Weighted cluster bounds for the extended Hubbard model on a chain with four-rings and four sites per cell at n = 1/2

Spin-½ electrons move on an infinite one-dimensional lattice with sites A, B, C and D in each cell. Each cell's bonds, with the far end's cell offset in brackets, are of three types:
  α: A–B, A–B(1)
  β: A–C, A–C(1)
  γ: B–D
Coordination numbers are 4 for A, 3 for B, 2 for C, and 1 for D.

  H = Σ_bonds [−t T_ij + V n_i n_j] + Σ_sites U d_i,

with T_ij = Σ_σ (c†_iσ c_jσ + h.c.), n_i = n_i↑ + n_i↓ and d_i = n_i↑ n_i↓. Here t = 1, V = −0.5 and U = 8. There are n = 1/2 electrons per site, or 2 per cell, and e is the ground-state energy per site. How well do clusters of 2 to 7 sites bound e from below?

Bounds are rounded outwards (lower ones down, upper ones up), and levels are rounded down unless marked “about”. Unless stated otherwise, gaps and percentages come from the printed numbers.

Single bonds. Sharing each site's terms equally among its bonds writes H − μ Σ n_i, with μ = −1.8, as a sum of two-site operators h.
  α, 2 per cell (1 = A, 2 = B): h = −T_12 − 0.5 n_1 n_2 + 2 d_1 + (8/3) d_2 + 0.45 n_1 + 0.6 n_2. With N = 0 to 4 electrons the lowest levels are 0, 0.525 − 0.025√1609 ≥ −0.4779, −0.4971, 1.8281 and 143/30.
  β, 2 per cell (1 = A, 2 = C): h = −T_12 − 0.5 n_1 n_2 + 2 d_1 + 4 d_2 + 0.45 n_1 + 0.9 n_2. The levels are 0, −0.35, −0.1437, 2.4436 and 6.7.
  γ, 1 per cell (1 = B, 2 = D): h = −T_12 − 0.5 n_1 n_2 + (8/3) d_1 + 8 d_2 + 0.6 n_1 + 1.8 n_2. The levels are 0, 1.2 − 0.2√34 ≥ 0.0338, 1.0108, 119/15 − (1/15)√2626 ≥ 4.5170 and 202/15.
A cell has ⟨Σ n_i⟩ = 2, so e ≥ [2 × (−0.4971) + 2 × (−0.35) + 0 − 1.8 × 2]/4 ≥ −1.3236.

Upper bounds come from trial states. Uncorrelated sites, filled at random so as to minimize just the on-site terms, have energy −0.15625. A Hartree–Fock state (local spins up to 0.30, hardly any net spin) gives e ≤ −0.7968. Matrix-product states of bond dimension 16, 40 and 100 give e ≤ −0.9203, −0.9267 and −0.9275. A gap is the distance from a lower bound to −0.9275, relative to the energy −0.15625 + 0.9275 ≈ 0.7713 gained over the uncorrelated sites.

Anderson's clusters. Averaging a ground state over the lattice's symmetries keeps its energy and gives equivalent terms equal means. So if a cluster operator h has the same total coefficient, for each type of term, as one cell of H − μ Σ n_i, then 4e − 2μ = ⟨h⟩, which is at least the lowest level λ of h over all sectors of particle number and Sᶻ. Each bound has its own best μ, and a cluster's means refer to a mixture of the lowest states of h with the right density. Several clusters (I, II, …) may share h, and then their λ add. In equal sharing, each of them counts once for every symmetric copy that it has per cell. The table gives the lower bound on e when each total is shared equally, and when the shares are optimized. Sites are named by position, so B1 is site B of cell 1.
row | sites | shape | bonds | largest sector | equal weights | optimized | gap | seconds
(a) | A0 B0 C0; A0 B0 D0 | path; path | 1α 1β; 1α 1γ | 9 | −1.3051 | −1.2357 | 40% | 0.1
(b) | A0 B0 D0; A0 A1 C1 | path; path | 1α 1γ; 2β | 9 | −1.2408 | −1.2396 | 40% | 0.1
(c) | A0 B0 C0 D0 | path | 1α 1β 1γ | 36 | −1.2346 | −1.2346 | 40% | <0.1
(d) | A0 A1 B1 C1 D1 | 4-ring, one dangling site | 2α 2β 1γ | 100 | −1.0408 | −1.0408 | 15% | <0.1
(e) | A0 B0 A1 B1 C1 D1 | 4-ring, two dangling sites | 3α 2β 1γ | 400 | −1.0381 | −1.0062 | 10% | 0.5
(f) | A0 C0 A1 B1 C1 D1 | 4-ring, two dangling sites | 2α 3β 1γ | 400 | −1.0132 | −0.9955 | 8.8% | 0.5
(g) | A0 B0 C0 A1 B1 C1 D1 | 4-ring, three dangling sites | 3α 3β 1γ | 1225 | −1.0300 | −0.9777 | 6.5% | 2
With equal weights (g) loses to some smaller cluster. Optimized, (e) with 6 sites beats every equal-weight row.

Number the sites as listed, from 1. Row (a) has bonds α 12, β 13 in I and α 12, γ 23 in II. In its certificate, at μ = −1.9, h is the sum over rows of the coefficient times the average of the operators.
operators | equal share | mean at equal shares (uncertified) | optimized coefficient, rounded
T_ij on α bonds, total −2:
  I: T_12 | 1/2 | 1.21 | −1.08
  II: T_12 | 1/2 | 0.93 | −0.92
d_i on A, total 8:
  I: d_1 | 1/2 | 0.12 | 6.31
  II: d_1 | 1/2 | 0.01 | 1.69
d_i on B, total 8:
  I: d_2 | 1/2 | 0.01 | 3.72
  II: d_2 | 1/2 | 0.02 | 4.28
n_i n_j on α bonds, total −1:
  I: n_1 n_2 | 1/2 | 0.29 | −0.24
  II: n_1 n_2 | 1/2 | 0.11 | −0.76
n_i on A, total 1.9:
  I: n_1 | 1/2 | 0.90 | 1.24
  II: n_1 | 1/2 | 0.42 | 0.66
n_i on B, total 1.9:
  I: n_2 | 1/2 | 0.50 | 0.73
  II: n_2 | 1/2 | 0.60 | 1.17
The terms that leave no choice add −2 T_13 + 8 d_3 − n_1 n_3 + 1.9 n_3 on I; −T_23 + 8 d_3 − 0.5 n_2 n_3 + 1.9 n_3 on II.
With 0, 1, 2, … electrons the lowest levels are about 0.00, −0.902, −0.907, 0.65, 4.79, 11.82, 20.81 on I; 0.00, −0.239, −0.232, 1.17, 3.07, 7.32, 16.39 on II. The proved minima give e ≥ [−0.9075 − 0.2390 − 1.9 × 2]/4 ≥ −1.2367. A separate certificate, not shown, has less rounded coefficients, and its own minima over all particle numbers give −1.2357. Equal weights let ⟨n_1⟩ in I exceed ⟨n_1⟩ in II by 0.48, and the optimum brings both to about 0.73.

Reweighting (a) gains 0.0694, or 18% of its gap at equal weights. By the unrounded bounds of separate runs, reweighting only n_i gives 81% of that gain, only d_i gives 79%, only T_ij gives 30% and only n_i n_j gives 27%. Reweighting all but n_i gives 89%, all but d_i gives 83%, all but T_ij gives over 99% and all but n_i n_j gives over 99%.

The gap 0.3082 of (a) splits among the terms of H by the difference of their uncertified means:
term | coefficient per site | mean in the bound | in the best trial state | part of the gap
T_ij on α bonds | −0.5 | 1.1438 | 0.6565 | 0.2437
T_ij on β bonds | −0.5 | 1.0923 | 0.6996 | 0.1964
T_ij on γ bonds | −0.25 | 0.5794 | 0.7307 | −0.0378
d_i on A | 2 | 0.0524 | 0.0247 | −0.0554
d_i on B | 2 | 0.0204 | 0.0129 | −0.0150
d_i on C | 2 | 0.0113 | 0.0052 | −0.0122
n_i n_j on γ bonds | −0.125 | 0.0277 | 0.0923 | −0.0081
Three smaller terms, not listed, make up −0.0034.

Result: −0.9777 ≤ e ≤ −0.9275, a gap of 6.5%. The lower bound comes from row (g), by a separate certificate that is not shown. The best mean-field energy found, −0.7968, is too high by 0.1307 to 0.1809.